Glauber dynamics of the Ising model with mixed couplings in a field on the star lattice 3.12.12

Every site of the star lattice 3.12.12 (each site has 2 triangle bonds and 1 linking bond) has a spin + or −. A configuration's weight has a factor 1/3 per triangle bond with equal spins, 10/9 per linking bond with equal spins and 2 per +. At rate 1 each site is redrawn given the rest. Bound the generator's least nonzero decay rate Δ, for all large periodic systems whose sides are multiples of 6 cells.

All bounds and ranges are rounded outwards (lower limits down, upper ones up). The percentage width comes from the printed bounds.

Dobrushin's bound. A one-site difference between two coupled copies heals at rate 1. It spreads to a neighbour no faster than its influence, the total variation by which it changes that neighbour's law. So Δ ≥ 1 − Σ influence. Throughout, outside neighbours are treated as independent, even if shared or adjacent, which only adds cases. A site's law, as one neighbour (the partner) changes, with one row for each value of its odds:
other neighbours | odds +:− without the partner | P(+) if the partner is +, − | influence
triangle bond:
triangle +, linking + | 20:27 | 20/101, 20/29 | 1440/2929
triangle +, linking − | 3:5 | 1/6, 9/14 | 10/21
triangle −, linking + | 20:3 | 20/29, 20/21 | 160/609
triangle −, linking − | 27:5 | 9/14, 81/86 | 90/301
linking bond:
triangle ++ | 2:9 | 20/101, 1/6 | 19/606
triangle +− | 2:1 | 20/29, 9/14 | 19/406
triangle −− | 18:1 | 20/21, 81/86 | 19/1806
With the largest influences rounded up, 1 − (2·0.4917 + 1·19/406) is about −0.030, so it fails.

Pairs. Minus the generator is a sum H of projectors hₓ = 1 − (conditional average over site x), which commute unless adjacent, so H² ≥ H + Σ{h,h′} over bonds. Also {h,h′} ≥ −c(h + h′), with c the two sites' maximal correlation given the rest. The largest distinct values:
bond | their odds without each other | joint weights | c²
triangle | 20:27, 20:27 | [[400,1620], [1620,729]] | 2332800²/(2020·2349·2020·2349) = 0.2417
linking | 2:1, 2:1 | [[20,9], [9,5]] | 19²/(29·14·29·14) = 361/164836
So the largest c on each bond equals the largest influence, and this gains nothing on Dobrushin.

The coefficient of h may depend on the other sites, which h leaves alone. An exact check shows {h,h′} + ah + a′h′ ≥ 0 with these a, listed by the site's odds without its partner, for partner +, −:
linking bond: 2:9 → 0.03, 0.06; 18:1 → 0.02, 0.02; 2:1 → 0.05, 0.05
triangle bond: 20:27 → 0.41, 0.55; 27:5 → 0.29, 0.42; 3:5 → 0.4, 0.52; 20:3 → 0.26, 0.42
Over its bonds, a site's a add up to 0.03 + 2·0.41 = 0.85 amid triangle ++, linking +; 0.06 + 2·0.4 = 0.86 amid triangle ++, linking −; 0.05 + 0.55 + 0.26 = 0.86 amid triangle +−, linking +; 0.05 + 0.29 + 0.52 = 0.86 amid triangle +−, linking −; 0.02 + 2·0.42 = 0.86 amid triangle −−, linking +; 0.02 + 2·0.42 = 0.86 amid triangle −−, linking −. The largest possible sum is 0.86, so Δ ≥ 0.14.

Clusters. A semidefinite program shares the products in H² among the bonds and the connected sets of k sites, so that each set's Σb{h,h′} + Σah is ≥ 0 for every boundary. Then Δ ≥ 1 − Σa, summed over the sets that contain a site.
k | shapes | boundary cases | Δ ≥ (each a constant) | Δ ≥ (each a depends on the neighbours) | unknowns in the latter | seconds
2 | 2 | 16 | fails (≈ −0.030) | 0.155 | 14 | 0.04
3 | 2 | 44 | 0.525 | 0.528 | 46 | 0.09
4 | 3 | 82 | 0.528 | 0.530 | 76 | 0.6
5 | 3 | 148 | 0.530 | 0.531 | 125 | 7
Without the positive products of non-neighbours, k = 5 gives 0.529.

Upper bound. Δ ≤ ⟨H²⟩/⟨H⟩ for any test function. Take Σεₓuₓ, with u = 1, −1 on +, − and ε having phases in multiples of π/3 whose differences have mean cosine −1/2 on triangle bonds and 1 on linking bonds (averaging over the pattern's symmetric images gives every such bond that mean). With dₓ = hₓuₓ, the ratio is 1 + 2Σ_bonds Re(ε*ε′)⟨dd′⟩/Σ_sites |ε|²⟨d²⟩. Each average lies between its extremes over all boundary conditions of a surrounding patch:
patch | ⟨d²⟩ | ⟨dd′⟩ triangle | ⟨dd′⟩ linking | Δ ≤
6 sites (0.01 s) | 0.722 to 0.743 | 0.284 to 0.303 | −0.0287 to −0.0281 | 0.580
10 sites (0.02 s) | 0.732 to 0.736 | 0.289 to 0.298 | −0.0287 to −0.0282 | 0.570
14 sites (0.04 s) | 0.7334 to 0.7342 | 0.2932 to 0.294 | −0.0286 to −0.0283 | 0.563
20 sites (0.6 s) | 0.7335 to 0.734 | 0.2933 to 0.2939 | −0.02849 to −0.02847 | 0.562
Per cell, the last is 1 + (−6·0.2933 − 6·0.02847)/(6·0.734). So 0.531 ≤ Δ ≤ 0.562, a width of 5.5% of the upper bound.